The three lowest ¹S levels of C⁴⁺, with all forces screened at κ = 0.2

Two electrons move in continuous space around a fixed nucleus of charge 6. In atomic units,
H = p₁²/2 + p₂²/2 − 6exp(−0.2r₁)/r₁ − 6exp(−0.2r₂)/r₂ + exp(−0.2r₁₂)/r₁₂.
The ¹S sector has L = 0, even parity and symmetry in the positions of 1 and 2. Its continuum starts at E∞, the screened 1s energy of C⁵⁺. Enclose its lowest levels E₁ ≤ E₂ ≤ E₃, relative to the binding energies Bₖ = E∞ − Eₖ, taking the bound on E₄ from a homotopy.

Bounds and the final ranges are rounded outwards (lower ends down, upper ends up), but Ritz values along the path to the nearest. Gaps, shortfalls and margins come from the printed numbers, unless stated otherwise.

The start. Dropping exp(−0.2r₁₂)/r₁₂ leaves H(0), two electrons in −6exp(−0.2r)/r. Counting nodes in interval arithmetic gives −16.82936209 ≤ E∞ ≤ −16.82936208. Every other orbital lies above −3.5, and twice that exceeds E∞, so below E∞ one electron stays in 1s. Screening raises a level by between 0 and 1.2:
orbital | Coulomb | screened ≥ | Coulomb + 1.2
1s | −18.00000 | −16.82937 | −16.80000
2s | −4.50000 | −3.41183 | −3.30000
3s | −2.00000 | −1.03399 | −0.80000
4s | −1.12500 | −0.30627 | 0.07500
5s | −0.72000 | −0.06072 | 0.48000
There is no 6s level below −0.02.
Adding E∞, the lowest ¹S levels of H(0) are at least −33.6588 (1s²), −20.2412 (1s2s), −17.8634 (1s3s), −17.1357 (1s4s), −16.8901 (1s5s) and −16.8494 (all the rest).

The homotopy. H(t) = H(0) + t exp(−0.2r₁₂)/r₁₂ increases with t, so a lower bound on a level holds for all later t. Each step picks a t at which level j is still under the known bound ρ on level j + 1, and bounds level j by Temple's inequality, Eⱼ ≥ ⟨H⟩ − σ²/(ρ − ⟨H⟩), for a function of 93 terms with variance σ². It starts from H(0)'s level 6, and rounds each bound down:
t | known | ⟨H(t)⟩ | σ² | new
0.66 | E₆ ≥ −16.8494 | −16.85750 | 4.83e-5 | E₅ ≥ −16.8635
1 | E₅ ≥ −16.8635 | −16.98549 | 3.54e-4 | E₄ ≥ −16.9884
So the index falls from 6 to 4, and that level's Ritz value at t = 1 is −16.9860.

The lowest Ritz values along the path, in the homotopy's space of 93 terms:
t | E₁ | E₂ | E₃ | E₄ | E₅
0 | −33.6587 | −20.2411 | −17.8633 | −17.1356 | −16.8901
0.25 | −32.7802 | −19.9494 | −17.7563 | −17.0933 | −16.8762
0.5 | −31.9211 | −19.6718 | −17.6553 | −17.0542 | −16.8642
0.75 | −31.0815 | −19.4082 | −17.5603 | −17.0185 | −16.8541
1 | −30.2611 | −19.1583 | −17.4714 | −16.9860 | −16.8458

Temple and Lehmann. Take the bound on E₄ as ρ = −16.9884. No level lies between E₃ and ρ, so (H − E₃)(H + 16.9884) ≥ 0. Any ψ with ⟨H⟩ < −16.9884 and variance σ² then gives E₃ ≥ ⟨H⟩ − σ²/(−16.9884 − ⟨H⟩). Temple's bound uses the third Rayleigh–Ritz function, and Lehmann's the function that maximizes the right-hand side, among
ψ = P(Ω) exp(−6r₁ − 1.3r₂) + P(Ω − 2) exp(−9r₁ − 9r₂) + (1 ↔ 2),
where each P(n) is any polynomial of degree n in r₁, r₂, r₁₂ (absent for n < 0). The table gives the Ritz upper bound, that function's variance, the two lower bounds, and the gap from Lehmann to Ritz.
Ω | terms | Ritz | σ² | Temple | Lehmann | gap/B₃ | seconds
1 | 4 | −1.30 | 231 | – | – | – | 0.01
2 | 11 | −17.40 | 0.968 | −19.8 | −17.67 | 0.42 | 0.03
3 | 23 | −17.463 | 0.418 | −18.35 | −17.557 | 0.15 | 0.07
4 | 42 | −17.4708 | 0.0421 | −17.559 | −17.4797 | 0.014 | 0.1
5 | 69 | −17.4713 | 0.00368 | −17.4790 | −17.4730 | 0.0026 | 0.4
6 | 106 | −17.4713868 | 3.59e-4 | −17.47214 | −17.47162 | 3.6e-4 | 0.9
7 | 154 | −17.4713883 | 6.31e-5 | −17.47152 | −17.471434 | 7.1e-5 | 2
Up to Ω = 1 the Ritz value exceeds −16.9884, so no lower bound is given. At Ω = 3, by the unrounded values, Lehmann gives up about 0.029 in ⟨H⟩ to cut σ² from 0.418 to 0.0543. Interval arithmetic certifies −17.471434 ≤ E₃ ≤ −17.4713883, and the upper bound gives the scale B₃ ≈ 0.6420.

A certificate of 10 terms:
ψ = (1 − 3.96r₂ − 0.0293r₁₂ + 3.61r₂² − 1.37r₂³ + 0.279r₂⁴) exp(−6r₁ − 1.3r₂) + (0.202 + 0.565r₁₂ + 5.54r₂r₁₂ − 0.959r₁₂²) exp(−9r₁ − 9r₂) + (1 ↔ 2)
has ⟨H⟩ ≈ −17.2409 and σ² ≈ 0.0643. Subtracting 0.0643/0.2525 gives E₃ ≥ −17.496, which is 0.038 B₃ short of the upper bound. Refitting without each term in turn, with unrounded coefficients, multiplies the shortfall by 1.8, 1.8, 1.1, 2.0, 3.0, 4.3, 1.4, 1.3, 1.3, 1.1.

Where the slack in E₃ is. By quadrature, each range of the larger distance holds these shares of the Ritz function's probability and variance:
max(r₁, r₂) | probability at Ω = 6 | σ² at Ω = 3 | σ² at Ω = 6
below 0.08 | < 0.1% | 40.5% | 25.9%
0.08 to 0.5 | 1.6% | 46.4% | 47.6%
0.5 to 3 | 57.1% | 11.1% | 24.2%
3 to 7 | 41.3% | 2.0% | 1.8%
above 7 | < 0.1% | < 0.1% | 0.5%

Level 2. The lower bound on E₃, rounded down, now serves as ρ = −17.48, with
ψ = P(Ω) exp(−6r₁ − 3.2r₂) + P(Ω − 2) exp(−9r₁ − 9r₂) + (1 ↔ 2).
Ω | terms | Ritz | σ² | Temple | Lehmann | gap/B₂ | seconds
1 | 4 | −18.85 | 5.61 | −23.0 | −21.8 | 1.3 | 0.02
2 | 11 | −19.147 | 0.673 | −19.56 | −19.27 | 0.053 | 0.05
3 | 23 | −19.1576 | 0.0897 | −19.212 | −19.176 | 0.0079 | 0.1
4 | 42 | −19.15828 | 0.00676 | −19.1624 | −19.1608 | 0.0011 | 0.2
5 | 69 | −19.158302 | 0.001174 | −19.15901 | −19.15868 | 1.6e-4 | 0.6
6 | 106 | −19.158304 | 2.19e-4 | −19.15844 | −19.158374 | 3.0e-5 | 1
7 | 154 | −19.1583043 | 6.85e-5 | −19.158346 | −19.158324 | 8.5e-6 | 3
At Ω = 2, by the unrounded values, Lehmann gives up about 0.0089 in ⟨H⟩ to cut σ² from 0.673 to 0.212. So −19.158324 ≤ E₂ ≤ −19.1583043, and the upper bound gives the scale B₂ ≈ 2.329.

A certificate of 9 terms:
ψ = (1 − 8.6r₂² − 0.57r₂r₁₂ + 0.54r₂³) exp(−6r₁ − 3.2r₂) + (1.4 + 6.2r₂ + 0.67r₁₂ + 16r₂r₁₂ − 3.1r₁₂²) exp(−9r₁ − 9r₂) + (1 ↔ 2)
has ⟨H⟩ ≈ −19.1423 and σ² ≈ 0.1258. Subtracting 0.1258/1.6623 gives E₂ ≥ −19.218, which is 0.026 B₂ short of the upper bound. Refitted without each term in turn, the shortfall grows by factors of 14, 7.4, 2.1, 1.0, 22, 5.9, 1.5, 3.7, 1.9.

What mattered for E₂. With the space at Ω = 6 restricted in one way at a time, the unrounded bounds lie this far from the unrounded Ritz value at Ω = 7, in units of B₂:
restriction | terms | Ritz above | Lehmann below
full space | 106 | 8.0e-8 | 3.0e-5
without exp(−9r₁ − 9r₂) | 84 | 4.4e-6 | 8.0e-4
no r₁₂ in P | 37 | 0.0022 | 0.033
even powers of r₁₂ in P | 64 | 2.1e-4 | 0.027
P linear in r₁₂ | 64 | 5.6e-5 | 0.0070
P quadratic in r₁₂ | 83 | 2.2e-6 | 5.0e-4

Level 1. The lower bound on E₂, rounded down, now serves as ρ = −19.2, with
ψ = P(Ω) exp(−6r₁ − 6r₂) + P(Ω − 2) exp(−13r₁ − 13r₂) + (1 ↔ 2).
Ω | terms | Ritz | σ² | Temple | Lehmann | gap/B₁ | seconds
0 | 1 | −30.10 | 10.0 | −31.02 | −31.02 | 0.069 | 0.01
1 | 3 | −30.249 | 1.73 | −30.41 | −30.326 | 0.0057 | 0.01
2 | 8 | −30.2605 | 0.218 | −30.281 | −30.272 | 8.6e-4 | 0.04
3 | 16 | −30.2610 | 0.0512 | −30.2657 | −30.2639 | 2.2e-4 | 0.08
5 | 47 | −30.261153 | 0.00162 | −30.26130 | −30.261245 | 6.9e-6 | 0.3
7 | 104 | −30.2611561 | 5.91e-5 | −30.2611615 | −30.2611591 | 2.2e-7 | 1
So −30.2611591 ≤ E₁ ≤ −30.2611561, and the upper bound gives the scale B₁ ≈ 13.43.

A certificate of 8 terms:
ψ = (1 + 0.3r₂ + 0.39r₁₂ − 0.42r₁r₂ + 0.53r₂r₁₂ − 0.38r₁₂² + 1.1r₂³) exp(−6r₁ − 6r₂) + (−24r₁r₂²) exp(−13r₁ − 13r₂) + (1 ↔ 2)
has ⟨H⟩ ≈ −30.2569 and σ² ≈ 0.185. Subtracting 0.185/11.0569 gives E₁ ≥ −30.274, which is 9.6e-4 B₁ short of the upper bound. Refitted without each term in turn, the shortfall grows by factors of 230, 2.0, 13, 1.7, 1.6, 3.7, 1.3, 1.5.

Uncertified moments of three trial functions for E₁, where a cusp is the mean logarithmic slope of ψ at contact:
function | Ritz, Ω = 2 | Lehmann, Ω = 2 | Ritz, Ω = 7
⟨r₁⟩ = ⟨r₂⟩ | 0.2671 | 0.2678 | 0.2671
⟨r₁₂⟩ | 0.3958 | 0.3963 | 0.3958
⟨1/r₁₂⟩ | 3.436 | 3.429 | 3.435
cusp in r₁ (Kato's value: −6) | −5.989 | −6.005 | −6.000
cusp in r₁₂ (Kato's value: 0.5) | 0.391 | 0.450 | 0.498

What the starting level buys:
start at t = 0 | steps in t | E₄ ≥ | margin over E₃'s upper bound, in B₃
E₄ ≥ −17.1357 | none | −17.1357 | 0.52
E₅ ≥ −16.8901 | 1 | −16.9892 | 0.75
E₆ ≥ −16.8494 | 0.66, 1 | −16.9884 | 0.75

What follows. One unit of energy is about 27.211 eV, and the approximate values come from the lower ends. The last 2 columns show how far each lower bound falls short of the best upper one, divided by that level's scale.
k | Bₖ | ≈ Bₖ in eV | H(0) | Lehmann
1 | 13.4317940 to 13.4317971 | 365 | 0.25 | 2.2e-7
2 | 2.3289422 to 2.3289620 | 63.4 | 0.46 | 8.5e-6
3 | 0.6420262 to 0.6420720 | 17.5 | 0.61 | 7.1e-5
The fourth ¹S level is bound by at most 0.16.